Diffusion coefficient of an exclusion process with longer or concerted jumps

Each site of an infinite chain is empty (0) or holds a particle (1). Strings of adjacent sites change at these rates:
0100 ⇌ 0010: 1 both ways
0101 ⇌ 0011: 1 both ways
1100 ⇌ 1010: 1 both ways
1101 ⇌ 1011: 4 both ways
100 ⇌ 001: 1 both ways
1110 ⇌ 0111: 2 both ways
In equilibrium the sites are independent, and 0, 1 have probabilities 2/3, 1/3. Particles are conserved, so there is no gap: if nothing else is conserved, hydrodynamics predicts that a wave of small wave number k relaxes at the rate Dk². Bound the Green–Kubo coefficient D.

Bounds are rounded outwards (lower ones down, upper ones up). Percentages come from the printed bounds, and the one after “at least” is rounded down.

The density is 1/3, and the particle number's variance per site is χ = 2/9. By the Varadhan–Spohn formula, Dχ is the infimum of ΣPc(d + δG)². The sum is over the forward moves, of probability P, rate c and particle displacement d, and δG is the change in any weighted count G of local patterns. G = 0 gives Dχ ≤ (8/81) + (4/81) + (4/81) + (2/81)(4) + (4/27)(4) + (2/81)(2)(9) = 4/3, so D ≤ 6.

Upper bounds. Let N count a pattern, with * for any site. Scaling one count optimally removes b²/A, where b = ΣPc·d·δG and A = ΣPc·δG². For G = N(1*11) − N(11*1), the flux Pc splits by (d, δG) as (1, −1): 320/6561, (1, 0): 112/729, (1, 1): 160/2187, (1, 2): 136/6561, (2, −2): 16/19683, (2, −1): 368/19683, (2, 0): 716/6561, (2, 1): 368/19683, (2, 2): 16/19683, (3, −2): 64/59049, (3, −1): 608/59049, (3, 0): 524/19683, (3, 1): 608/59049, (3, 2): 64/59049. The distinct gains from a pattern of up to 4 sites that contains no 0, alone or less its mirror image:
G | b | A | D ≤
N(1*11) | 8/243 | 1048/6561 | 5.970
N(1*11) − N(11*1) | 16/243 | 608/2187 | 5.930

Lower bounds. Take other reversible rates a, of either sign, on the same moves, such that forward minus backward rates in a window equal h(window less its last site) − h(window less its first). Then ΣPa·δG = 0 for every G, and Cauchy–Schwarz gives Dχ ≥ (ΣPad)²/Σ(Pa²/c).
With each rule padded to 4 sites (an odd extra site goes on the right), take a = 2 for 0100→0010, 3 for 0101→0011, 3 for 1100→1010, 4 for 1101→1011, 5 for 1000→0010, 5 for 1001→0011, 15 for 1110→0111. Then h = 7[*1*] + [*11] + 5[1**] − [1*1] − 4[11*] + 15[111], where brackets test a pattern. So Dχ ≥ (86/27)²/(637/81), and D ≥ 5.805.
With each rule padded to 6 sites (an odd extra site goes on the right), take a = 4 for 001000→000100, 4 for 001001→000101, 4 for 101000→100100, 4 for 101001→100101, 5 for 001010→000110, 6 for 001011→000111, 4 for 101010→100110, 5 for 101011→100111, 5 for 011000→010100, 4 for 011001→010101, 6 for 111000→110100, 5 for 111001→110101, 7 for 011010→010110, 11 for 011011→010111, 11 for 111010→110110, 15 for 111011→110111, 8 for 010000→000100, 8 for 010001→000101, 8 for 010010→000110, 8 for 010011→000111, 8 for 110000→100100, 8 for 110001→100101, 9 for 110010→100110, 9 for 110011→100111, 26 for 011100→001110, 23 for 011101→001111, 23 for 111100→101110, 20 for 111101→101111. Then h = 12[**1**] + [**11*] + [**111] + 8[*1***] − [*1*1*] − [*1*11] − 7[*11**] + 27[*111*] − 3[*1111] − [1*1*1] + 4[1*111] + [11**1] − [11*1*] − 4[11*11] + [111**] + 3[111*1] − 3[1111*]. So Dχ ≥ (430/81)²/(3505/162), and D ≥ 5.861.

Optimizing over all patterns, or all such rates, within a window:
sites | independent choices of a | D ≥ | D ≤ | seconds
2 | – | – | 6.000 | 0.01
3 | – | – | 6.000 | <0.01
4 | 4 | 5.809 | 5.930 | 0.01
5 | – | – | 5.9281 | 0.02
6 | 10 | 5.874 | 5.9245 | 0.1
7 | – | – | 5.9238 | 0.4
8 | 34 | 5.911 | 5.9235 | 2
10 | 128 | 5.9191 | – | 2

So 5.9191 ≤ D ≤ 5.9235, a width of 0.074% of the upper bound. The uncorrelated estimate G = 0 is too high by at least 1.2%. With the same rates at other densities (a on 8 sites, G on 7):
density | bound from G = 0 | D ≥ | D ≤
1/19 | 4.848 | 4.843 | 4.845
1/7 | 4.858 | 4.832 | 4.835
3/5 | 10.16 | 10.04 | 10.07
9/11 | 15.79 | 15.73 | 15.76